First hole band in a continuum model of alternately twisted trilayer WSe₂ at 2.5°

Take a moiré period of 7.6 nm and a mass of 0.43 mₑ, rounded so that a wave p = (h, j), in reciprocal vectors 60° apart, costs 81|p|² = 81(h² + hj + j²) meV. Summing over g = (1, 0), (−1, 1), (0, −1), and with illustrative couplings, one valley's holes see −10 Σ cos(g·r + 75°) in layer 1, −20 Σ cos(g·r − 75°) in layer 2 and −10 Σ cos(g·r + 75°) in layer 3. Tunnelling out of layer 2 multiplies by −9 Σ exp(iq·r), over q = (−1/3, −1/3), (2/3, −1/3), (−1/3, 2/3). Bloch vector k has p = k + G + K in layers 1 and 3 and k + G − K in layer 2, with K = (1/3, 1/3). G is any reciprocal vector. With bands E₁(k) ≤ E₂(k) ≤ …, bound the first one's width W and the gap Δ = min E₂ − max E₁, and test whether the band is topological.

Bounds not marked as approximate are rounded outwards (lower ones down, upper ones up), scaled squared distances up and margins down. Percentages and bounds on W and Δ come from the printed numbers.

The potential is at least −42.5 and the tunnelling at most 38.2 in norm, so H ≥ 81|p|² − 80.7. Using that on the waves beyond a cutoff, in the Schur complement, gives a lower matrix to set against Ritz's. At Γ and ±K, combine each wave with its turns by 120°, which takes (1, 0) to (−1, 1), and by 240°, weighted by 1, ωᵐ and ω²ᵐ, with ω = exp(2πi/3). H conserves this rotation index m, and the waves with |p|² ≤ 1/3 give these small matrices:

k | m | layer: diagonal entry | size of coupling | lowest level ≤ | with more waves
Γ | 0 | 1: 27 − 10 cos 75° ≈ 24.41; 2: 27 − 20 cos 75° ≈ 21.82; 3: 27 − 10 cos 75° ≈ 24.41 | 18, 18 | −2.3 | [−5.5, −5.4]
Γ | 1 | 1: 27 − 10 cos 195° ≈ 36.66; 2: 27 − 20 cos 195° ≈ 46.32; 3: 27 − 10 cos 195° ≈ 36.66 | 9, 9 | 27.9 | [19.3, 19.4]
Γ | 2 | 1: 27 − 10 cos 315° ≈ 19.93; 2: 27 − 20 cos 315° ≈ 12.86; 3: 27 − 10 cos 315° ≈ 19.93 | 9, 9 | 3.2 | [1.8, 1.9]
K | 0 | 1: 27 − 10 cos 75° ≈ 24.41; 2: 0; 3: 27 − 10 cos 75° ≈ 24.41 | 9√3, 9√3 | −12.9 | [−18.5, −18.4]
K | 1 | 1: 27 − 10 cos 315° ≈ 19.93; 3: 27 − 10 cos 315° ≈ 19.93 | 0 | 20.0 | [14.7, 14.8]
K | 2 | 1: 27 − 10 cos 195° ≈ 36.66; 3: 27 − 10 cos 195° ≈ 36.66 | 0 | 36.7 | [26.5, 26.6]
−K | 0 | 1: 0; 2: 27 − 20 cos 75° ≈ 21.82; 3: 0 | 9√3, 9√3 | −13.6 | [−16.6, −16.5]
−K | 1 | 2: 27 − 20 cos 315° ≈ 12.86 | – | 12.9 | [6.0, 6.1]
−K | 2 | 2: 27 − 20 cos 195° ≈ 46.32 | – | 46.4 | [30.9, 31.0]

In the whole zone |k| ≤ 1/√3, and one lower matrix serves for all levels below 16 if the omitted waves lie higher:

waves | omitted waves at least | upper − lower for E₁ and E₂ at the corners
36 | 81(√(13/3) − 1/√3)² − 80.7 ≈ 103 | up to about 0.36
63 | 81(√(19/3) − 1/√3)² − 80.7 ≈ 224 | up to about 0.0069

The rotations and a mirror with complex conjugation leave 1/6 of the zone, a triangle with corners Γ = (0, 0), K′ = (2/3, −1/3) and K = (1/3, 1/3) (K′ is equivalent to −K). Cut it into cells, and let μ ≤ E₁ be the lower matrix's least eigenvalue. For any point c, μ − 81|k − c|² is concave in k, so its least value at the corners bounds the whole cell. With rounded entries, four triangles give E₁ ≥ −21.3:

corners | μ there | c | 81 × squared distance to c | least difference
Γ, (1/3, −1/6), (1/6, 1/6) | −5.5, −13.2, −14.4 | (0.24, 0.03) | 5.4, 2.4, 1.2 | −15.6
(1/6, 1/6), (1/3, −1/6), K | −14.4, −13.2, −18.5 | (0.33, 0.15) | 2.0, 8.1, 2.8 | −21.3
(1/3, −1/6), (1/2, 0), K | −13.2, −16.4, −18.5 | (0.33, 0.15) | 8.1, 2.1, 2.8 | −21.3
(1/3, −1/6), K′, (1/2, 0) | −13.2, −16.6, −16.4 | (0.58, −0.17) | 4.9, 1.7, 1.8 | −18.3

From above, freeze each cell's lowest state at its centre. Its energy is convex in k, so the corners prove E₁ ≤ −2.7:

corners | frozen state's energy there
Γ, (1/6, −1/12), (1/6, 1/6) | −2.7, −6.9, −11.8
(1/6, −1/12), (1/3, −1/6), (1/6, 1/6) | −7.8, −11.1, −10.3
(1/6, 1/6), (1/3, −1/6), K | −13.7, −5.9, −15.7
(1/3, −1/6), K′, K | −10.7, −10.6, −7.6

E₂ is bounded from below like E₁, after adding to the lower matrix a large multiple of the projector on the centre's lowest state, which has rank one. Conversely, E₁ ≤ −18.479 at K, E₁ ≥ −5.426 at Γ and E₂ ≤ −1.692 at K′, so Δ ≤ 3.734 and W ≥ 13.053. The slack is the distance to that, as a share of it. Now bisect the worst cell repeatedly, each half keeping its parent's bound if that is better. Here the corner values and distances aren't rounded.

triangles, at most | min E₁ ≥ | max E₁ ≤ | min E₂ ≥ | W ≤ | slack | time
4 | −21.3 | −2.7 | −1.9 | 18.6 | 42% | 0.1 s
16 | −18.497 | −5.423 | −1.693 | 13.074 | 0.16% | 0.5 s

So 13.053 ≤ W ≤ 13.074 and 3.730 ≤ Δ ≤ 3.734 meV. The band is isolated, with Δ/W ≥ 0.28, and has m = 0, 0 and 0 at Γ, K and −K. Up to sign, their sum is the Chern number modulo 3, so that is a multiple of 3, perhaps zero.

As the tunnelling varies from its 9 meV, these are the lowest state's m and the least margin by which it lies below the next:

tunnelling | Γ | K | −K
2 | 2, by 6.9 | 0, by 25 | 0, by 1.0
5 | 2, by 0.40 | 0, by 28 | 0, by 5.6
12 | 0, by 12 | 0, by 37 | 0, by 22
30 | 0, by 39 | 0, by 58 | 0, by 53

So bands 1 and 2 touch at Γ between 5 and 12.